A one-dimensional cluster ABCD with contact forces

The real line holds one particle A of mass 3, one particle B of mass 1, one particle C of mass 2 and one particle D of mass 5. H = Σpᵢ²/2mᵢ + Σgᵢⱼδ(xᵢ − xⱼ) over six pairs (ħ = 1), where g(AB) = −2, g(AC) = −1, g(AD) = 0, g(BC) = −4, g(BD) = −2 and g(CD) = 0. Is ABCD stable, and where is the bottom E of its spectrum?

Decimal bounds, including those on the margin of stability, are rounded outwards (lower ones down, upper ones up). Percentages come from the printed bounds.

A pair of reduced mass μ has the cusp exp(−κ|x|), with κ = −μg: κ(AB) = 2 × 3/4 = 3/2, κ(AC) = 1 × 6/5 = 6/5, κ(AD) = 0 × 15/8 = 0, κ(BC) = 4 × 2/3 = 8/3, κ(BD) = 2 × 5/6 = 5/3 and κ(CD) = 0 × 10/7 = 0. So AB is bound at −½ × 3/2 × 2 = −3/2, AC is bound at −½ × 6/5 × 1 = −3/5, BC is bound at −½ × 8/3 × 4 = −16/3 and BD is bound at −½ × 5/3 × 2 = −5/3.

Hall–Post: the internal kinetic energy is the sum of the pairs' relative ones with weights (mᵢ + mⱼ)/11, and each weight divides that pair's energy. That gives E ≥ −(3/2)/(4/11) − (3/5)/(5/11) − (16/3)/(3/11) − (5/3)/(6/11) = −50501/1800 ≥ −28.0562.

Barta: E is at least the least Hψ/ψ of any positive ψ. The product ψ of the six cusps cancels every δ, and decays in each gap at the rate a = Σκ of the pairs spanning it. With vᵢ = −∂ᵢ ln ψ/mᵢ, the twelve orderings up to reflection have
ordering | a | v | Hψ/ψ = −Σ½mv² | probability, rounded to sum to 1
ABCD | 27/10, 83/15, 5/3 | −9/10, −17/6, 29/15, 1/3 | −416/45 | 0.1356
ABDC | 27/10, 83/15, 58/15 | −9/10, −17/6, 1/3, 29/15 | −416/45 | 0.0585
ACBD | 27/10, 25/6, 5/3 | −9/10, −11/15, 5/2, 1/3 | −232/45 | 0.1801
ACDB | 27/10, 25/6, 35/6 | −9/10, −11/15, −1/3, 35/6 | −857/45 | 0.0515
ADBC | 27/10, 131/30, 58/15 | −9/10, −1/3, 1/2, 29/15 | −241/45 | 0.0741
ADCB | 27/10, 131/30, 35/6 | −9/10, −1/3, −11/15, 35/6 | −857/45 | 0.0491
BACD | 35/6, 83/15, 5/3 | −35/6, 1/10, 29/15, 1/3 | −947/45 | 0.0628
BADC | 35/6, 83/15, 58/15 | −35/6, 1/10, 1/3, 29/15 | −947/45 | 0.0271
BCAD | 35/6, 131/30, 5/3 | −35/6, 11/15, 9/10, 1/3 | −857/45 | 0.0795
BDAC | 35/6, 25/6, 58/15 | −35/6, 1/3, 1/10, 29/15 | −947/45 | 0.0359
CABD | 58/15, 25/6, 5/3 | −29/15, −1/10, 5/2, 1/3 | −322/45 | 0.1258
CBAD | 58/15, 131/30, 5/3 | −29/15, −1/2, 9/10, 1/3 | −241/45 | 0.1200
The least value, in BACD, BADC and BDAC, proves E ≥ −947/45 ≥ −21.0445. The probabilities go as 1/Πa, and averaging with their unrounded values gives E ≤ −17291/1610 ≤ −10.7397.

The v need not be a gradient. Squaring ∂ᵢ + mᵢvᵢ proves E ≥ −max Σ½mv² whenever the separation speeds of two neighbours, before and after their exchange, add up to at least −2g: 4 for AB, 2 for AC, 0 for AD, 8 for BC, 4 for BD and 0 for CD. The optimum rounds to this, with v reversed and negated in mirror images.
ordering | v | Σ½mv²
ABCD | −1.77, −2.19, 2.13, 0.65 | 12.69055
ABDC | −1.69, −2.4, 0.64, 2.12 | 12.68255
ACBD | −1.69, −1.55, 2.13, 1.21 | 12.61535
ACDB | −0.94, −0.39, −0.22, 4.7 | 12.6435
ADBC | −1.17, −0.6, 0.36, 3.1 | 12.62815
ADCB | −0.73, −0.32, −0.49, 4.77 | 12.6719
BACD | −4.51, −0.09, 1.44, 0.39 | 12.63605
BADC | −4.59, 0.12, 0.31, 1.36 | 12.6455
BCAD | −4.76, 0.31, 0.78, 0.37 | 12.67975
BDAC | −4.51, 0.26, 0.07, 1.52 | 12.6568
CABD | −2.62, −0.76, 1.89, 1.12 | 12.65285
CBAD | −3.12, −0.19, 1.16, 0.59 | 12.6411
In BCAD, for instance, BC has 5.07 + 2.93 = 8 with CBAD, CA has 0.47 + 1.53 = 2 with BACD and AD has −0.41 + 0.41 = 0 with BCDA. Hence E ≥ −12.69055.

For an upper bound, let the rate in a gap depend freely on the two groups that it separates: a = 3.8 for A–BCD, 5 for B–ACD, 4.8 for C–ABD, 3.2 for D–ABC, 6.2 for AB–CD, 5.5 for AC–BD and 5.1 for AD–BC.
ordering | probability | v | Σ½mv² | contacts Σga
ABCD | 0.1029 | −19/15, −2.4, 1.5, 0.64 | 8.561 | −7.6 − 24.8 = −32.4
ABDC | 0.0686 | −19/15, −2.4, 0.28, 2.4 | 11.24 | −7.6 − 12.4 = −20
ACBD | 0.1160 | −19/15, −0.85, 2.3, 0.64 | 6.798 | −3.8 − 22 − 6.4 = −32.2
ACDB | 0.0742 | −19/15, −0.85, 0.1, 5 | 15.65 | −3.8 − 10 = −13.8
ADBC | 0.0834 | −19/15, −0.26, 0.3, 2.4 | 8.381 | −10.2 − 19.2 = −29.4
ADCB | 0.0800 | −19/15, −0.26, 0.05, 5 | 15.08 | −20
BACD | 0.0782 | −5, −0.4, 1.5, 0.64 | 16.01 | −10 − 6.2 = −16.2
BADC | 0.0521 | −5, −0.4, 0.28, 2.4 | 18.70 | −10
BCAD | 0.0950 | −5, −0.05, 19/30, 0.64 | 14.13 | −20 − 5.1 = −25.1
BDAC | 0.0588 | −5, −0.1, 7/30, 2.4 | 18.37 | −10 − 4.8 = −14.8
CABD | 0.0918 | −2.4, −7/30, 2.3, 0.64 | 9.511 | −4.8 − 11 − 6.4 = −22.2
CBAD | 0.0990 | −2.4, −0.3, 19/30, 0.64 | 7.431 | −19.2 − 10.2 = −29.4
The unrounded entries give E ≤ −11.7425, and sums of 3, 8 and 24 such functions give −11.8127, −11.9225 and −11.9832 (1.1 s).

Against E ≤ −11.9832, relative gaps are 134% for Hall–Post, 76% for Barta and 5.6% for the unrounded v, whose bound is −12.6543 (20 ms). Uncertified, the optimum's multipliers (and the trial state) give probability 0.075 (0.104) to ACBD, 0.111 (0.096) to BCAD and 0.082 (0.094) to ABCD, the trial state's three likeliest orderings, while ⟨δ⟩ is 2.58 (2.37) for AB, 2.22 (2.36) for AC, 1.48 (1.79) for AD, 3.16 (3.05) for BC, 2.65 (2.31) for BD and 1.60 (1.89) for CD.

The same bound on the fragments gives thresholds of at least −9.3817 for D + ABC, at least −8.0960 for A + BCD, −16/3 for AD + BC, at least −3.9265 for C + ABD, −34/15 for AC + BD, −3/2 for AB + CD and at least −0.6001 for B + ACD. So ABCD is stable, by at least 2.6015, or about 22% of |E|.